Two-dimensional He⁺ at the tip of a wedge: a lower bound from the local energy, built term by term

An electron moves in the xz plane at distance r from a nucleus of charge 2 fixed at the origin. A hard wall confines it to z ≥ −0.9r. E is the ground-state energy. In atomic units
  H = −∇²/2 + V, with V = −2/r.
A large variational calculation gives E ≈ −1.70262 (computed), and the continuum starts at 0. The task is to prove a lower bound without a basis set.

The configurations are |z| ≤ r with z ≥ −0.9r. The lowest state is unique and has no nodes, so it is a function of r and z. With Δ = ∇²,
  |∇r|² = 1, |∇z|² = 1, ∇r·∇z = z/r, Δr = 1/r, Δz = 0.

The local energy of φ = exp(−S) is
  W = Hφ/φ = V + ΔS/2 − |∇S|²/2.
For any state ψ of this form, integration by parts gives ⟨ψ|H − W|ψ⟩ = ∫|∇ψ − ψ∇φ/φ|²/2 ≥ 0, so E ≥ inf W (Barta's inequality). Here S must be finite inside the region. It may have cusps, but no kink across a line, which would add a delta function to W. W is concave in the coefficients of S, so optimizing them is a convex problem with one constraint for each configuration, and only a few constraints are active. Adding a multiple of f to S changes W at the rate Δf/2 − ∇S·∇f. It can raise the best bound by at most its coefficient times the sum of these rates, weighted by the active constraints' Lagrange multipliers. Limits are for ε → 0⁺. Where W diverges, the constraint is that its leading coefficient is not negative, and the rates are those of that coefficient. The rates use the printed coefficients. Multipliers and optimized values are only computed. The multipliers add up to 1, apart from those where W diverges, and negligible ones are left out. “Proved” means that W ≥ the bound, with its denominators cleared, was verified rigorously for all configurations by Bernstein subdivision. Proved bounds are rounded down, and the gaps and their percentages come from the bounds and E as printed.

Start with S = αr + β ln(r) + γ ln(0.9r + z), for which
  W = (α − 4)/(2r) + 9γ/(20r(0.9r + z)) − (100γ² + 181γ)/(200(0.9r + z)²) − 9γz/(10r(0.9r + z)²) − (β/r + α + 0.9γ/(0.9r + z))²/2 − γz(β/r + α + 0.9γ/(0.9r + z))/(r(0.9r + z)).
With γ = −0.58, β = 0.034 and α = 1.91, E ≥ −1.828 is proved, which leaves a gap of 0.13 to the computed E.
At the optimum, the active constraints are:
  (1) r = 0.82, z = 0.13 (at 81° to +z): multiplier 0.72
  (2) r = 0.34, z = 0.05 (at 82° to +z): multiplier 0.14
  (3) r = 0.13, z = 0.02 (at 81° to +z): multiplier 0.07
  (4) r = 1/ε, z = 1/ε (far away, along +z): W → −α²/2, multiplier 0.07

Each new term comes from a scan of simple ones, with constants sized from the variational wave function. Every candidate in turn is added, with all the coefficients roughly optimized, and one is picked by how much of the gap it closes, with a penalty for a long Δf. The other candidates shown are sampled afterwards, favouring those that gain, but leaving out any that beat it or nearly tie. Pairs of the candidates shown are tried too, though some may be skipped. A pair is kept only if it looks clearly better than those tried that include the term picked and have no tiny coefficient. The search also tries dropping a term that it added earlier, or changing any constant in it. These tries are reported only when they are adopted.

Round 1. About 45 candidates are tried for a term δf, including these:
  f = ln(0.2 + z²), Δf = 2/(0.2 + z²) − 4z²/(0.2 + z²)².
  f = r²/(0.3 + r), Δf = 4/(0.3 + r) − 5r/(0.3 + r)² + 2r²/(0.3 + r)³.
  f = z/(0.3 + r)², Δf = 6z/(0.3 + r)⁴ − 6z/(r(0.3 + r)³).
  f = ln(r + z), Δf = −1/(r(r + z)).
  f = z⁴/r⁴, Δf = 12z²/r⁴ − 16z⁴/r⁶.
With all the coefficients optimized again:
  f | rates at (1), (2), (3), (4) | weighted sum | best δ | bound
  ln(0.2 + z²) | 4.4, 5.6, 5.9, 0 | 4.4 | no gain (meaning under about 1% of what is left to gain)
  r²/(0.3 + r) | −0.525, 1.25, 4.28, −1.91 | −0.037 | no gain
  z/(0.3 + r)² | 0.50, 3.1, 19, 0 | 2.1 | 0.0081 | −1.818
  ln(r + z) | −1.5, −0.58, 20, 0 | 0.24 | 0.39 | −1.752
  z⁴/r⁴ | 0.23, 1.1, 8.6, 0 | 0.92 | 0.0016 | −1.824
Keep ln(r + z), so that S = αr + β ln(r) + γ ln(0.9r + z) + δ ln(r + z).
With δ = 0.395, γ = −1, β = 0.037 and α = 1.872, E ≥ −1.753 is proved, which leaves a gap of 0.050.
At the optimum, the active constraints are:
  (1) r = 0.72, z = 0.2 (at 74° to +z): multiplier 0.92
  (2) r = 0.16, z = 0.05 (at 72° to +z): multiplier 0.08
  (3) r = 2, z = ε − 1.8 (at the wall, at 154° to +z): ε²W → −0.095γ² − 0.095γ, multiplier 1.6
  (4) r = ε, z = 0.3ε (at the origin, at 73° to +z): ε²W → −β²/2 − βγ − βδ − 235γ²/288 − 19γδ/12 − 10δ²/13 − 127γ/288 − 5δ/13, multiplier 1

Round 2. About 45 candidates are tried for a term ηf, including these:
  f = r², Δf = 4. It makes ε²W → −2η² at r = 1/ε, z = 1/ε, so η = 0.
  f = z²/r, Δf = 2/r − 3z²/r³.
  f = ln(2r − z), Δf = −(r − 2z)/(r(2r − z)²).
  f = ln(1 + r² − z²), Δf = 2/(1 + r² − z²) − 4r²/(1 + r² − z²)² + 4z²/(1 + r² − z²)².
With all the coefficients optimized again:
  f | rates at (1), (2), (3), (4) | weighted sum | best η | bound
  z²/r | 1.5, 7.3, 0, 0 | 2.0 | 0.0027 | −1.751
  ln(2r − z) | −2.2, −3.0, 0, 0.22 | −2.0 | −0.011 | −1.738
  ln(1 + r² − z²) | −0.92, 1.1, 0, 0 | −0.76 | no gain
Keep ln(2r − z), so that S = αr + β ln(r) + γ ln(0.9r + z) + δ ln(r + z) + η ln(2r − z).
With η = −0.01, δ = 0.376, γ = −1, β = 0.0613 and α = 1.865, E ≥ −1.74 is proved, which leaves a gap of 0.037.
At the optimum, the active constraints are:
  (1) r = 0.48, z = −0.01 (at 91° to +z): multiplier 0.42
  (2) r = 1/ε, z = 1/ε (far away, along +z): W → −α²/2, multiplier 0.36
  (3) r = 0.33, z = 0.33 (along +z): multiplier 0.14
  (4) r = 0.21, z = 0 (at 90° to +z): multiplier 0.04
  (5) r = 0.15, z = 0.15 (along +z): multiplier 0.04
  (6) r = 2, z = ε − 1.8 (at the wall, at 154° to +z): ε²W → −0.095γ² − 0.095γ, multiplier 1.5
Constraint (3) lies on z = r, where
  W = −(20γ + 19δ − 38η)/(76r²) + (α − 4)/(2r) − (β/r + γ/r + δ/r + η/r + α)²/2.

Round 3. About 45 candidates are tried for a term ζf, including these:
  f = ln(0.5 + r² − z²), Δf = 2/(0.5 + r² − z²) − 4r²/(0.5 + r² − z²)² + 4z²/(0.5 + r² − z²)².
  f = z⁴/r⁴.
  f = z³/r³, Δf = 6z/r³ − 9z³/r⁵.
  f = ln(1 + r² − z²).
  f = ln(0.2 + z²).
With all the coefficients optimized again:
  f | rates at (1), (2), (3), (4), (5), (6) | weighted sum | best ζ | bound
  ln(0.5 + r² − z²) | −0.33, 2, 2, 2.2, 2, 0 | 1.0 | no gain
  z⁴/r⁴ | 0.011, 0, −18, 0, −89, 0 | −6.1 | −0.0023 | −1.728
  z³/r³ | −0.27, 0, −14, 0, −67, 0 | −4.8 | −0.0061 | −1.719
  ln(1 + r² − z²) | 0.0098, 1, 1, 1.2, 1, 0 | 0.59 | no gain
  ln(0.2 + z²) | 4.8, 0, 0.68, 5, 6.2, 0 | 2.6 | no gain
Keep z³/r³, so that S = αr + β ln(r) + γ ln(0.9r + z) + δ ln(r + z) + η ln(2r − z) + ζz³/r³.
With ζ = −0.006, η = −0.0358, δ = 0.347, γ = −0.9994, β = 0.1097 and α = 1.8544, E ≥ −1.7195 is proved, which leaves a gap of 0.017.

So far, S = 1.8544r + 0.1097 ln(r) − 0.9994 ln(0.9r + z) + 0.347 ln(r + z) − 0.0358 ln(2r − z) − 0.006z³/r³
gives E ≥ −1.7195. The gap is 13% of the first one, and 0.99% of the binding energy. Optimized, all the terms give −1.7192, and leaving out one that was added earlier would give:
  without ln(r + z): −1.770
  without ln(2r − z): −1.747

The search went further. Those steps are left out, as each gained little or was not proved, but they did lead to a better bound. The best one proved is E ≥ −1.7187, which leaves a gap of 0.016, and comes from
  S = 1.854r + 0.115 ln(r) − 0.9997 ln(0.9r + z) + 0.344 ln(r + z) − 0.038 ln(2r − z) − 0.009z³/r³ + 0.002z⁴/r⁴.